Hydrogen near a hard hyperbolic hollow

Let r₁ and r₂ be the distances from z = −1 and z = 1 on the axis. An electron is kept to r₁ − r₂ > 1.6, with ψ = 0 on the boundary and H = −½∇² − 1/r₂, in atomic units. Enclose E, the lowest level with L_z = 2, in the 3D continuum.

Bounds are rounded outwards (lower ones down, upper ones up), as are the least and greatest ratios before they are added. Gaps come from the printed numbers.

Removing the wall gives E ≥ −1/18.

With ξ, η = (r₁ ± r₂)/2 and ψ = (x + iy)² f(ξ)g(η), 2r₁r₂(H − ε)ψ/ψ = α(ξ) + β(η), where
  αf = (1 − ξ²)f″ − 6ξf′ − (2εξ² + 2ξ)f,
  βg = (η² − 1)g″ + 6ηg′ + (2εη² − 2η)g.
For positive f and g that vanish at the wall, min α + min β ≥ 0 proves E ≥ ε, and max α + max β ≤ 0 proves E ≤ ε, since (H − ε)ψ/ψ then has one sign (Barta). Write ε = −p²/2. Put t = (ξ − 1)/(ξ + 1) in f and η = 1 − 0.2t in g, with derivatives in t from now on. The form f = e^(−pξ)(ξ + 1)^σ u(t), with σ = 1/p − 3, keeps α bounded. When a quotient's numerator and denominator are expanded in t^j(1 − t)^(n − j), it is a weighted mean of the ratios of their coefficients.

At p = 0.119:
  14161αu = −(14161t − 28322t² + 14161t³)u″ − (42483 + 117971.364t − 167195t²)u′ − (247561.512079 + 566483t)u,
  u = 1 + 13t + 36t² + 24t³,
  α = (−799840.512079 − 9396778.389027t − 25655672.642844t² − 19731986.497896t³ − 3596736t⁴)/[14161(1 + 13t + 36t² + 24t³)],
  with ratios −799840.512079/14161 ≈ −56.482, −12596140.437343/240737 ≈ −52.323, −58645050.882399/1147041 ≈ −51.127, −102433028.998981/1968379 ≈ −52.039, −59181014.041846/1047914 ≈ −56.475.
  βg = −(10t − t²)g″ − (30 − 6t)g′ − (2.014161 − 0.4056644t + 0.00056644t²)g, and a finite β needs g″(1) = −(8/3)g′(1),
  g = (1 − t)(46 − 44t + 15t² − 2t³) = 46 − 90t + 59t² − 17t³ + 2t⁴,
  β = (2607.348594 − 2452.7163536t + 767.91229516t² − 61.86178864t³ − 0.8198254t⁴ + 0.00113288t⁵)/(46 − 44t + 15t² − 2t³),
  with ratios 2607.348594/46 ≈ 56.681, 10584.0266164/186 ≈ 56.903, 17030.53282076/299 ≈ 56.958, 13599.06291524/239 ≈ 56.900, 5405.0710384/95 ≈ 56.895, 859.8640544/15 ≈ 57.324.
Since −56.49 + 56.68 > 0, E ≥ −0.007081.

At p = 0.117:
  13689αu = −(13689t − 27378t² + 13689t³)u″ − (41067 + 118081.548t − 165555t²)u′ − (245379.933279 + 573067t)u,
  u = 1 + 14t + 50t² + 62t³ + 33t⁴,
  α = (−820317.933279 − 11137127.737906t − 39775289.46395t² − 51300545.791298t³ − 22671846.134207t⁴ − 2478795t⁵)/[13689(1 + 14t + 50t² + 62t³ + 33t⁴)],
  with ratios −820317.933279/13689 ≈ −59.925, −15238717.404301/260091 ≈ −58.590, −92526979.748364/1587924 ≈ −58.269, −245652359.943374/4188834 ≈ −58.645, −293248906.726672/5037552 ≈ −58.213, −128183922.06064/2190240 ≈ −58.525.
  βg = −(10t − t²)g″ − (30 − 6t)g′ − (2.013689 − 0.4054756t + 0.00054756t²)g,
  g = (1 − t)(19 − 19t + 7t² − t³) = 19 − 38t + 26t² − 8t³ + t⁴,
  β = (1101.739909 − 1122.0358726t + 374.18973696t² − 31.13757816t³ − 0.40930852t⁴ + 0.00054756t⁵)/(19 − 19t + 7t² − t³),
  with ratios 1101.739909/19 ≈ 57.986, 4386.6636724/76 ≈ 57.719, 6903.44533656/121 ≈ 57.053, 5376.61548712/96 ≈ 56.006, 2080.44080064/38 ≈ 54.748, 322.34743424/6 ≈ 53.725.
Since −58.21 + 57.99 < 0, E ≤ −0.006844.

Polynomials fitted to flatten α and β do better, and are checked exactly. Numerical solutions guide the fits and each ε. The ranges are taken at ε ≈ E, and gaps are relative to the free level's binding 1/18.
degree | range of α | range of β | lower | upper | relative gap | seconds
2 | 6.8 | 45 | −0.0090 | −0.0036 | 0.097 | 0.1
3 | 0.88 | 3.6 | −0.00734 | −0.00682 | 0.0094 | 0.1
4 | 0.034 | 0.15 | −0.007020 | −0.006999 | 3.8e-4 | 0.08
6 | 8.7e-7 | 4.9e-6 | −0.00700897815 | −0.00700897752 | 1.1e-8 | 0.1
α and β approach the separation constants −56.89 and 56.89 (uncertified).

Scaling the wall and both foci together:
nucleus's z | lower | upper
0.7 | −0.006952 | −0.006951
0.9 | −0.006990 | −0.006989
1 | −0.007009 | −0.007008
1.4 | −0.007088 | −0.007087